The best order of 6 unequal inverse-square repellers on a ring

6 classical particles move on a circle of radius 1: 3 of kind A (charge q = 1), 2 of kind B (charge q = 3) and 1 of kind C (charge q = 4). A pair at chord distance r adds qq′/r². Find the order in the ground state, and enclose its energy E₀.

Bounds, including the cost of other orders, are rounded outwards (lower ones down, upper ones up) after allowing for numerical error, which can move even a round value, and the closest rival's energy is rounded down and its slack up. Percentages come from the printed bounds.

Clusters first. Each pair is best off diametrically opposite, which gives AA 3 × 0.25, AB 6 × 0.75, AC 3 × 1, BB 1 × 2.25, BC 2 × 3. So E₀ ≥ 16.5. The sum of a triple's three such pair energies has the minimum (certified as below) AAA 1.000 (×1), AAB 2.250 (×6), AAC 2.843 (×3), ABB 4.779 (×3), ABC 5.977 (×6), BBC 10.968 (×1). Each pair lies in 4 triples, and dividing the total by 4 gives E₀ ≥ 21.04. The 15 clusters of 4, divided by 6, give 25.47. The 6 clusters of 5, divided by 4, give 29.96.

In a fixed cyclic order a pair's angle θ stays between 0 and 2π, and with r = 2 sin(θ/2) its energy has a second derivative of at least (1/8)qq′. Under shifts δ with Σqδ = 0, the pairs' Taylor terms ½ × (1/8)qq′(δ − δ′)² add up to (13/16)Σqδ², as Σq = 13. So trial angles with net torques G (per radian) bound their whole order by E ≥ E_trial − Σ (4/13)G²/q. Take ABABAC at 0, 58, 116, 174, 232, 296 degrees. For each later particle, a row gives the distance, the pair energy and the torque on that particle, each calculated from the angles.
A₁ | 0.97, 3.1909, 5.757 | 1.696, 0.3476, 0.217 | 1.997, 0.7521, 0.039 | 1.798, 0.3095, −0.151 | 1.06, 3.5611, −5.699
B₂ | 0.97, 3.1909, 5.757 | 1.696, 3.1285, 1.955 | 1.997, 0.7521, 0.039 | 1.749, 3.9218, −2.174
A₃ | 0.97, 3.1909, 5.757 | 1.696, 0.3476, 0.217 | 2, 1, 0
B₄ | 0.97, 3.1909, 5.757 | 1.749, 3.9218, 2.174
A₅ | 1.06, 3.5611, 5.699
particle | G | slack
A₁ | −0.163 | 0.0082
B₂ | 0.18 | 0.0033
A₃ | 0 | 0
B₄ | −0.18 | 0.0033
A₅ | 0.163 | 0.0082
C₆ | 0 | 0
The rows' pair energies sum to 8.1612 + 10.9933 + 4.5385 + 7.1127 + 3.5611. The minimum for ABABAC is therefore in [34.343, 34.367].

trial for ABABAC | lower | upper | gap/E₀
equal spacing | 32.5 | 34.6 | 6.1%
equilibrium rounded to 5° | 32.4 | 34.5 | 6.1%
equilibrium rounded to 1° | 34.343 | 34.367 | 0.070%
equilibrium rounded to 0.1° | 34.36543 | 34.36580 | 0.0011%
Measured from the final upper bound, the cluster bounds leave 52%, 39%, 26% and 13%.

The closest rival, AABBAC, taken at 0, 42, 99, 175, 234, 298, has the torques 0.223, −0.099, −0.271, 0.442, −0.055, −0.24, so it can't go below its energy less its slack, 34.566 − 0.052 = 34.514. Certifying all 6 orders (up to rotation and reflection) at their equilibria, in interval arithmetic, took 0.01 s.
rank | order | spacings, each to the nearest degree | E, at least
1 | ABABAC | 58, 58, 58, 58, 64, 64 | 34.36576
2 | AABBAC | 42, 57, 77, 59, 64, 62 | 34.562
3 | AABABC | 42, 57, 58, 58, 84, 62 | 34.656
4 | AABACB | 41, 57, 58, 64, 84, 57 | 34.686
5 | AAABBC | 41, 41, 56, 77, 84, 62 | 34.963
6 | AAABCB | 40, 40, 56, 83, 83, 56 | 35.082
The first equilibrium's energy is at most 34.36577. So 34.36576 ≤ E₀ ≤ 34.36577, and the ground state is ABABAC. Any inequivalent order costs at least 0.19 more, about 0.55% of E₀.